Temple's bound by hand for the lowest Pᵉ level of charges −1, −2, +6 with masses 4, 1, ∞

Particles 1, 2 and 3 have charges −1, −2, +6 and masses 4, 1, ∞, and move in continuous space. With ħ = 1,
H = p₁²/8 + p₂²/2 − 6/r₁ − 12/r₂ + 2/r₁₂,
where r₁ and r₂ are measured from particle 3.
The Pᵉ sector has L = 1 and even parity. It has no s orbitals, so its continuum starts at E∞ = −18, the 2p energy of the pair (1, 3). The pair (2, 3) has the same energy. Enclose its lowest level E₁ with a single exponential, relative to the binding energy B = E∞ − E₁.

Bounds are rounded outwards (lower ones down, upper ones up). Gaps and the final percentages come from the printed numbers.

The next level. Removing the positive term 2/r₁₂ lowers the first levels to −36 (2p2p), −26 (2p3p), −26 (3p2p) and −22.5 (2p4p). On 2p2p, 2p3p and 3p2p, r₁₂ has the matrix D ≈ [0.47239, −0.13532, −0.040578; −0.13532, 1.0676, −0.0073969; −0.040578, −0.0073969, 0.67951], and by Cauchy–Schwarz 1/r₁₂ is at least the operator that is D⁻¹ on them and 0 elsewhere (Bazley's projection). Adding 2D⁻¹ to their energies gives [−31.582, 0.562, 0.270; 0.562, −24.055, 0.055; 0.270, 0.055, −23.040], with eigenvalues −31.632, −24.019 and −23.026. 2p4p and the higher states stay put, so, rounding down, E₂ ≥ −24.02. With no level in between, (H − E₁)(H + 24.02) ≥ 0, which is Temple's E₁ ≥ ⟨H⟩ − σ²/(−24.02 − ⟨H⟩) for a state with ⟨H⟩ < −24.02 and variance σ².

An uncorrelated function. Take φ = A exp(−11.8r₁ − 5.4r₂), with wⱼ = xⱼ + iyⱼ, A = w₁z₂ − z₁w₂ and θᵢ the angle at particle i:
Hφ/φ = −31.985 − 0.1/r₁ − 1.2/r₂ + 2/r₁₂.
Here ⟨1/r₁⟩ = 5.9, ⟨1/r₂⟩ = 2.7 and ⟨1/r₁₂⟩ ≈ 2.33722, so ⟨H⟩ ≈ −31.98500 − 0.59000 − 3.24000 + 4.67444 = −31.14056, which rounds up to −31.1405. Also ⟨1/r₁₂²⟩ ≈ 6.89214, ⟨1/r₁²⟩ = 3481/75, ⟨1/(r₁r₁₂)⟩ ≈ 14.3807, ⟨1/r₂²⟩ = 9.72 and ⟨1/(r₂r₁₂)⟩ ≈ 7.60214. The covariances of 1/r₁, 1/r₂ and 1/r₁₂ are
[11.60, 0, 0.5911; 0, 2.430, 1.292; 0.5911, 1.292, 1.430].
Weighted by the coefficients in Hφ/φ, the diagonal gives 0.12 + 3.50 + 5.72 and the cross terms −6.44, so σ² ≈ 2.90. Subtracting 2.90/7.1205 gives −31.548 ≤ E₁ ≤ −31.1405.

A correlated function. Take φ = A exp(−12r₁ − 5.8r₂ + 0.5r₁₂):
Hφ/φ = −34.97625 − 0.4/r₂ + 0.75/r₁₂ + 1.5 cos θ₁ + 2.9 cos θ₂.
Here ⟨1/r₂⟩ ≈ 2.68223, ⟨1/r₁₂⟩ ≈ 2.27615, ⟨cos θ₁⟩ ≈ 0.421026 and ⟨cos θ₂⟩ ≈ 0.871088, so ⟨H⟩ ≈ −34.97625 − 1.07289 + 1.70711 + 0.63154 + 2.52616 = −31.18433, which rounds up to −31.1843. The covariances of 1/r₂, 1/r₁₂, cos θ₁ and cos θ₂ are
[2.45148, 1.26288, 0.210480, −0.160105; 1.26288, 1.33462, −0.0490429, −0.101468; 0.210480, −0.0490429, 0.163539, −0.0169113; −0.160105, −0.101468, −0.0169113, 0.0310616].
Weighted by the coefficients in Hφ/φ, the diagonal gives 0.3922 + 0.7507 + 0.3680 + 0.2612 and the cross terms −1.3377, so σ² ≈ 0.4344. Subtracting 0.4344/7.1643 gives −31.2450 ≤ E₁ ≤ −31.1843.

For scale, a separate calculation with 91 Hylleraas terms gives −31.199014 ≤ E₁ ≤ −31.198991, whose upper end gives B ≈ 13.2. These are several choices of exp(−αr₁ − βr₂ + γr₁₂), some tuned on a coarse grid:
choice | α, β, γ | E₁ ≤ | σ² | E₁ ≥ | gap/B
hydrogenic | 12, 6, 0 | −30.9135 | 6.66 | −31.880 | 0.073
tuned for ⟨H⟩ at γ = 0 | 11.6, 5.4, 0 | −31.1435 | 3.01 | −31.567 | 0.032
tuned for Temple at γ = 0 | 11.8, 5.4, 0 | −31.1405 | 2.90 | −31.548 | 0.031
tuned for ⟨H⟩ | 11.8, 5.8, 0.5 | −31.1876 | 0.455 | −31.2511 | 0.0048
tuned for Temple | 12, 5.8, 0.5 | −31.1843 | 0.4344 | −31.2450 | 0.0046
exact cusps | 12, 6, 0.8 | −31.1573 | 1.2441 | −31.3317 | 0.013

One more term, ψ = (1 + t f) A exp(−12r₁ − 5.8r₂ + 0.5r₁₂), with t chosen for the lower bound:
f | t | E₁ ≤ | σ² | E₁ ≥ | gap/B
r₁₂² | −0.091 | −31.1769 | 0.439 | −31.2383 | 0.0047
r₁r₂ cos θ₃ | 0.29 | −31.18856 | 0.3204 | −31.2333 | 0.0034
(r₁ − r₂)² | 0.13 | −31.1843 | 0.385 | −31.2381 | 0.0041
r₁r₂ | −0.16 | −31.18039 | 0.437 | −31.2415 | 0.0046
r₂ | −0.065 | −31.18035 | 0.438 | −31.2416 | 0.0046
The table leaves out f = r₁₂, r₁, r₂² and (r₁₂ − r₂), each of which removes under 3% of the lower bound's error. For f = r₁r₂ cos θ₃, in Lehmann's form, E₁ ≥ −24.02 + ‖(H + 24.02)ψ‖²/⟨ψ|H + 24.02|ψ⟩ ≈ −24.02 − (51.762 − 0.79813t + 0.70349t²)/(7.1643 − 0.030732t − 0.039722t²), which at t = 0.29 is at least −31.2333.

Measured from −31.198991, that function's upper bound is 0.079% of B higher and its lower bound 0.26% lower, against 36% without repulsion. Bazley's small matrix itself gives E₁ ≥ −31.64, which is 3.3% lower.